Power iteration with two-sided bounds for Rydberg atoms with blockade on a graph of five sites and seven bonds

The bonds ⟨ij⟩ are 1–2, 1–3, 1–4, 2–3, 2–4, 3–4, 4–5. Each atom is 0 or 1 (excited, at energy δ), and bonded atoms are never both excited. Each allowed flip has amplitude −g. Enclose the lowest eigenvalue E₀ for
  (a) g = 1; δ = 2
  (b) g = 1; δ = −4
  (c) g = 1; δ = 1 on site 4, 4 on site 5 and 0 elsewhere
  (d) g = 1 on site 5 and 2 elsewhere; δ = −2 on sites 4, 5 and −3 elsewhere

Bounds are rounded outwards (lower ones down, upper ones up). Percentages come from the rounded numbers as printed.

(a) No off-diagonal element is positive, so by Perron–Frobenius some ground state is nonnegative and has every symmetry. Up to the site permutations (1 2 3) and (1 2), the amplitudes (with their weights) are ψ₁ on 00000 (1), ψ₂ on 10000 (3), ψ₃ on 00010 (1), ψ₄ on 00001 (1), ψ₅ on 10001 (3). The weight w counts the configurations that share an amplitude. H is symmetric for the squared norm Σ wψ², and ⟨H⟩ = Σ wψ(Hψ)/Σ wψ². On the amplitudes, H acts as
  (Hψ)₁ = −3ψ₂ − ψ₃ − ψ₄
  (Hψ)₂ = −ψ₁ + 2ψ₂ − ψ₅
  (Hψ)₃ = −ψ₁ + 2ψ₃
  (Hψ)₄ = −ψ₁ + 2ψ₄ − 3ψ₅
  (Hψ)₅ = −ψ₂ − ψ₄ + 4ψ₅

For any positive ψ, E₀ lies between the least and the greatest ratio Hψ/ψ (Collatz–Wielandt), taken entry by entry. A well-chosen constant minus H amplifies the ground state. Apply 5 − H repeatedly, removing common factors. Each row gives valid bounds, rounded outwards, with the first entry that sets each, and the best are kept:
ψ | Hψ | least ratio | greatest ratio
(1, 1, 1, 1, 1) | (−5, 0, 1, −2, 2) | −5.0000 (ψ₁) | 2.0000 (ψ₅)
(10, 5, 4, 7, 3) | (−26, −3, −2, −5, 0) | −2.6000 (ψ₁) | 0.0000 (ψ₅)
(76, 28, 22, 40, 15) | (−146, −35, −32, −41, −8) | −1.9211 (ψ₁) | −0.5333 (ψ₅)
(526, 175, 142, 241, 83) | (−908, −259, −242, −293, −84) | −1.7263 (ψ₁) | −1.0120 (ψ₅)
The last ψ has ⟨H⟩ = −739476/467463 ≤ −1.5818.

Hence −1.7263 ≤ E₀ ≤ −1.5818, a gap of 9.1% of the trial energy's depth below the best unsymmetrized configuration (at 0). Numerically (uncertified) E₀ ≈ −1.5969, so the lower bound has 90% of the slack.

(b) Now
  (Hψ)₁ = −3ψ₂ − ψ₃ − ψ₄
  (Hψ)₂ = −ψ₁ − 4ψ₂ − ψ₅
  (Hψ)₃ = −ψ₁ − 4ψ₃
  (Hψ)₄ = −ψ₁ − 4ψ₄ − 3ψ₅
  (Hψ)₅ = −ψ₂ − ψ₄ − 8ψ₅

Apply −2 − H repeatedly:
ψ | Hψ | least ratio | greatest ratio
(1, 1, 1, 1, 1) | (−5, −6, −5, −8, −10) | −10.0000 (ψ₅) | −5.0000 (ψ₁)
(3, 4, 3, 6, 8) | (−21, −27, −15, −51, −74) | −9.2500 (ψ₅) | −5.0000 (ψ₃)
(15, 19, 9, 39, 58) | (−105, −149, −51, −345, −522) | −9.0000 (ψ₅) | −5.6666 (ψ₃)
(75, 111, 33, 267, 406) | (−633, −925, −207, −2361, −3626) | −8.9311 (ψ₅) | −6.2727 (ψ₃)
The last ψ has ⟨H⟩ = −5409186/609474 ≤ −8.8751.

Hence −8.9311 ≤ E₀ ≤ −8.8751, a gap of 6.4% of the trial energy's depth below the best unsymmetrized configuration (at −8). Numerically E₀ ≈ −8.8832, so the lower bound has 86% of the slack.

(c) Now
  (Hψ)₁ = −3ψ₂ − ψ₃ − ψ₄
  (Hψ)₂ = −ψ₁ − ψ₅
  (Hψ)₃ = −ψ₁ + ψ₃
  (Hψ)₄ = −ψ₁ + 4ψ₄ − 3ψ₅
  (Hψ)₅ = −ψ₂ − ψ₄ + 4ψ₅

Apply 4 − H repeatedly:
ψ | Hψ | least ratio | greatest ratio
(1, 1, 1, 1, 1) | (−5, −2, 0, 0, 2) | −5.0000 (ψ₁) | 2.0000 (ψ₅)
(9, 6, 4, 4, 2) | (−26, −11, −5, 1, −2) | −2.8889 (ψ₁) | 0.2500 (ψ₄)
(62, 35, 21, 15, 10) | (−141, −72, −41, −32, −10) | −2.2742 (ψ₁) | −1.0000 (ψ₅)
(389, 212, 125, 92, 50) | (−853, −439, −264, −171, −104) | −2.1929 (ψ₁) | −1.8586 (ψ₄)
The last ψ has ⟨H⟩ = −675353/317742 ≤ −2.1254.

Hence −2.1929 ≤ E₀ ≤ −2.1254, a gap of 3.2% of the trial energy's depth below the best unsymmetrized configuration (at 0). Numerically E₀ ≈ −2.1267, so the lower bound has 98% of the slack.

(d) Now
  (Hψ)₁ = −6ψ₂ − 2ψ₃ − ψ₄
  (Hψ)₂ = −2ψ₁ − 3ψ₂ − ψ₅
  (Hψ)₃ = −2ψ₁ − 2ψ₃
  (Hψ)₄ = −ψ₁ − 2ψ₄ − 6ψ₅
  (Hψ)₅ = −ψ₂ − 2ψ₄ − 5ψ₅

Apply 1 − H repeatedly:
ψ | Hψ | least ratio | greatest ratio
(1, 1, 1, 1, 1) | (−9, −6, −4, −9, −8) | −9.0000 (ψ₁) | −4.0000 (ψ₃)
(10, 7, 5, 10, 9) | (−62, −50, −30, −84, −72) | −8.4000 (ψ₄) | −6.0000 (ψ₃)
(72, 57, 35, 94, 81) | (−506, −396, −214, −746, −650) | −8.0247 (ψ₅) | −6.1142 (ψ₃)
(578, 453, 249, 840, 731) | (−4056, −3246, −1654, −6644, −5788) | −7.9180 (ψ₅) | −6.6425 (ψ₃)
The last ψ has ⟨H⟩ = −25441572/3320395 ≤ −7.6622.

Hence −7.9180 ≤ E₀ ≤ −7.6622, a gap of 9.6% of the trial energy's depth below the best unsymmetrized configuration (at −5). Numerically E₀ ≈ −7.7239, so the lower bound has 76% of the slack.